Ground-state bootstrap of a soft mode with two components

On the whole of ℝ², with ħ = 1, H = ½(p_x² + p_y²) + V and
  V = (x² + y²) − 0.1(x² + y²)² + 0.1(x² + y²)³ − x + 3xy.
Bound the ground energy E₀ on both sides.

Bounds, including derived ones, are rounded outwards (lower ones down, upper ones up). Widths, growth factors and percentages come from the printed numbers, and keep two significant digits.

Expanded, V = 0.1x⁶ + 0.3x⁴y² + 0.3x²y⁴ + 0.1y⁶ − 0.1x⁴ − 0.2x²y² − 0.1y⁴ + x² + 3xy + y² − x. The partial derivatives of V are
  V_x = 0.6x⁵ + 1.2x³y² + 0.6xy⁴ − 0.4x³ − 0.4xy² + 2x + 3y − 1
  V_y = 0.6x⁴y + 1.2x²y³ + 0.6y⁵ − 0.4x²y − 0.4y³ + 3x + 2y
Stationarity, ⟨[H, O]⟩ = 0, gives
  O = xp_x: ⟨p_x²⟩ = 0.6⟨x⁶⟩ + 1.2⟨x⁴y²⟩ + 0.6⟨x²y⁴⟩ − 0.4⟨x⁴⟩ − 0.4⟨x²y²⟩ + 2⟨x²⟩ + 3⟨xy⟩ − ⟨x⟩
  O = yp_y: ⟨p_y²⟩ = 0.6⟨x⁴y²⟩ + 1.2⟨x²y⁴⟩ + 0.6⟨y⁶⟩ − 0.4⟨x²y²⟩ − 0.4⟨y⁴⟩ + 3⟨xy⟩ + 2⟨y²⟩
  O = p_x: 0.6⟨x⁵⟩ + 1.2⟨x³y²⟩ + 0.6⟨xy⁴⟩ − 0.4⟨x³⟩ − 0.4⟨xy²⟩ + 2⟨x⟩ + 3⟨y⟩ − 1 = 0
  O = p_y: 0.6⟨x⁴y⟩ + 1.2⟨x²y³⟩ + 0.6⟨y⁵⟩ − 0.4⟨x²y⟩ − 0.4⟨y³⟩ + 3⟨x⟩ + 2⟨y⟩ = 0
So E₀ = ⟨ε⟩, with ε = 0.4x⁶ + 1.2x⁴y² + 1.2x²y⁴ + 0.4y⁶ − 0.3x⁴ − 0.6x²y² − 0.3y⁴ + 2x² + 6xy + 2y² − 1.5x.

Every state has ⟨O†O⟩ ≥ 0, and the ground state also has ⟨O†[H, O]⟩ ≥ 0, as O cannot lower its energy. For O = ∂_x + W, with a polynomial W, these are ⟨P⟩ ≥ 0 and ⟨N⟩ ≥ 0, where
  P = xV_x + W² − W_x, N = ½V_xx − 2WV_x + 0.5|∇W|², and likewise in the other variables.

From below:
  O = ∂_x − 0.86 + 1.2x + 0.98y + 0.13x² − 0.19xy + 0.26x³ + 0.02x²y + 0.22xy² − 0.17y³: P₁ = 0.6676x⁶ + 0.0104x⁵y + 1.3148x⁴y² − 0.0796x³y³ + 0.6416x²y⁴ − 0.0748xy⁵ + 0.0289y⁶ + 0.0676x⁵ − 0.0936x⁴y + 0.0496x³y² − 0.1278x²y³ + 0.0646xy⁴ + 0.2409x⁴ + 0.5082x³y + 0.2033x²y² + 0.0232xy³ − 0.3332y⁴ − 0.1352x³ − 0.2356x²y − 0.7508xy² + 0.2924y³ + 2.4364x² + 5.6388xy + 0.7404y² − 3.324x − 1.4956y − 0.4604
  O = ∂_y + 0.39 + 1.2x + 1.3y + 0.06x² + 0.24xy − 0.08y² − 0.27x³ + 0.07x²y − 0.12xy² + 0.21y³: P₂ = 0.0729x⁶ − 0.0378x⁵y + 0.6697x⁴y² − 0.1302x³y³ + 1.2438x²y⁴ − 0.0504xy⁵ + 0.6441y⁶ − 0.0324x⁵ − 0.1212x⁴y + 0.0624x³y² − 0.0436x²y³ + 0.12xy⁴ − 0.0336y⁵ − 0.6444x⁴ − 0.5052x³y − 0.458x²y² + 0.1536xy³ + 0.1524y⁴ − 0.0666x³ + 0.7866x²y + 0.3384xy² − 0.0442y³ + 1.4168x² + 6.5472xy + 2.9976y² + 0.696x + 1.174y − 1.1479
  ε − 0.498P₁ − 0.494P₂ − 0.007V_x + 0.015V_y = 0.0315226x⁶ + 0.013494x⁵y + 0.2143978x⁴y² + 0.1039596x³y³ + 0.266046x²y⁴ + 0.062148xy⁵ + 0.0674224y⁶ − 0.0218592x⁵ + 0.1154856x⁴y − 0.0639264x³y² + 0.1031828x²y³ − 0.0956508xy⁴ + 0.0255984y⁵ − 0.1016346x⁴ − 0.0035148x³y − 0.4749914x²y² − 0.087432xy³ − 0.209352y⁴ + 0.10303x³ − 0.2772516x²y + 0.2095288xy² − 0.1297804y³ + 0.0867736x² − 0.0424392xy + 0.1504664y² − 0.157472x + 0.1738528y + 0.8033418
This is 0.736 plus a sum of squares, whose exact Gram matrix has size 10.
Hence E₀ ≥ 0.736.

From above:
  O = ∂_x + 2.3x + 0.2y − 0.1xy − 0.1y² − 0.1xy²: N₃ = 0.12x⁶y² + 0.24x⁴y⁴ + 0.12x²y⁶ + 0.12x⁶y + 0.12x⁵y² + 0.24x⁴y³ + 0.24x³y⁴ + 0.12x²y⁵ + 0.12xy⁶ − 2.76x⁶ − 0.24x⁵y − 5.6x⁴y² − 0.48x³y³ − 2.84x²y⁴ − 0.24xy⁵ − 0.08x⁴y − 0.08x³y² − 0.08x²y³ − 0.08xy⁴ + 3.34x⁴ + 0.16x³y + 4.06x²y² + 0.76xy³ + 0.305y⁴ + 0.42x²y + 0.84xy² + 0.61y³ − 9.795x² − 14.82xy − 1.805y² + 4.58x + 0.13y + 3.665
  O = ∂_y + 0.2x + 2.4y + 0.1x² + 0.1xy + 0.1x²y: N₄ = −0.12x⁶y² − 0.24x⁴y⁴ − 0.12x²y⁶ − 0.12x⁶y − 0.12x⁵y² − 0.24x⁴y³ − 0.24x³y⁴ − 0.12x²y⁵ − 0.12xy⁶ − 0.24x⁵y − 2.8x⁴y² − 0.48x³y³ − 5.68x²y⁴ − 0.24xy⁵ − 2.88y⁶ + 0.08x⁴y + 0.08x³y² + 0.08x²y³ + 0.08xy⁴ + 0.305x⁴ − 0.44x³y + 3.34x²y² + 0.16xy³ + 3.42y⁴ − 0.59x³ − 0.96x²y − 0.38xy² − 1.135x² − 15.14xy − 10.195y² + 0.28x + 0.02y + 3.9
  −ε − 0.2N₃ − 0.2N₄ − 0.2V_x + 0.1V_y = 0.152x⁶ + 0.096x⁵y + 0.48x⁴y² + 0.192x³y³ + 0.504x²y⁴ + 0.096xy⁵ + 0.176y⁶ − 0.12x⁵ + 0.06x⁴y − 0.24x³y² + 0.12x²y³ − 0.12xy⁴ + 0.06y⁵ − 0.429x⁴ + 0.056x³y − 0.88x²y² − 0.184xy³ − 0.445y⁴ + 0.198x³ + 0.068x²y − 0.012xy² − 0.162y³ + 0.186x² − 0.008xy + 0.4y² + 0.428x − 0.43y − 1.313
This is −2.2 plus a sum of squares, whose exact Gram matrix has size 9.
Hence E₀ ≤ 2.2.

Give weight 1 to x and y and weight 3 to each momentum. Both conditions, for all O up to a total weight, and stationarity, for products of two such O, form a semidefinite program in the moments. Its least and greatest ⟨H⟩ bound E₀, and its duals are checked exactly. The width between the bounds is relative to the zero-point energy, E₀ − min V ≈ 2.42.

constraints | free moments | lower | upper | width | seconds
⟨V⟩ with position moments only | 27 | −1.6397 | none | — | 0.02
weight 3, without ⟨O†[H, O]⟩ ≥ 0 | 24 | 0.741 | none | — | 0.03
weight 3 (12 operators) | 33 | 0.741 | 1.45 | 0.29 | 0.06
weight 4 (21 operators) | 60 | 0.7747 | 0.804 | 0.012 | 0.3
weight 5 (33 operators) | 94 | 0.78296 | 0.7875 | 0.0019 | 1
weight 6 (51 operators) | 126 | 0.7833259 | 0.783418 | 3.8×10⁻⁵ | 4
weight 7 (75 operators) | 177 | 0.78333431 | 0.78333444 | 5.4×10⁻⁸ | 17

Trial states give E₀ ≤ 0.853 (Hartree product) and E₀ ≤ 0.78333433 (44 oscillator states a variable). The bootstrap's upper bound passes the first at weight 4.

With constraints left out at weight 5, each bound's distance from the opposite end of the best interval, [0.78333431, 0.78333433], grows by the factor in brackets:

restriction | lower | upper
momenta appear in no product | 0.7779 (×15) | 1.19 (×98)
no O above weight 3 mixes variables | 0.7747 (×23) | 0.95 (×40)
⟨O†O⟩ only without momenta | 0.28 (×1300) | 0.97 (×45)
⟨O†[H, O]⟩ ≥ 0 only to weight 4, stationarity kept | 0.7817 (×4.4) | 0.7924 (×2.2)
no O of weight 5 acts on x | 0.7802 (×8.4) | 0.799 (×3.8)

The same constraints bound other means. The further columns are uncertified.

mean of | certified at weight 5 | a loose optimum at weight 3, without ⟨O†[H, O]⟩ ≥ 0 | Hartree product state
x | [0.6727, 0.6808] | 0.68 | 0.75
y | [−0.5237, −0.5156] | −0.53 | −0.59
x² | [0.7243, 0.7283] | 0.72 | 0.77
y² | [0.5516, 0.5548] | 0.55 | 0.58
xy | [−0.4316, −0.4281] | −0.42 | −0.44
x⁴ | [1.0213, 1.0283] | 1.07 | 1.10
p_x² | [1.1113, 1.1178] | 1.08 | 1.20

The covariance of x and y is in [−0.085, −0.071], so they are anticorrelated. A Gaussian with variances 0.2 and 0.22, centred at (0.74, −0.59), gives E₀ ≤ 0.894, above the best upper bound by 4.6% of the zero-point energy. The harmonic approximation min V + ½Σω, with min V ≈ −1.640 and ω ≈ 2.52, 2.87, gives 1.055, which is provably too high.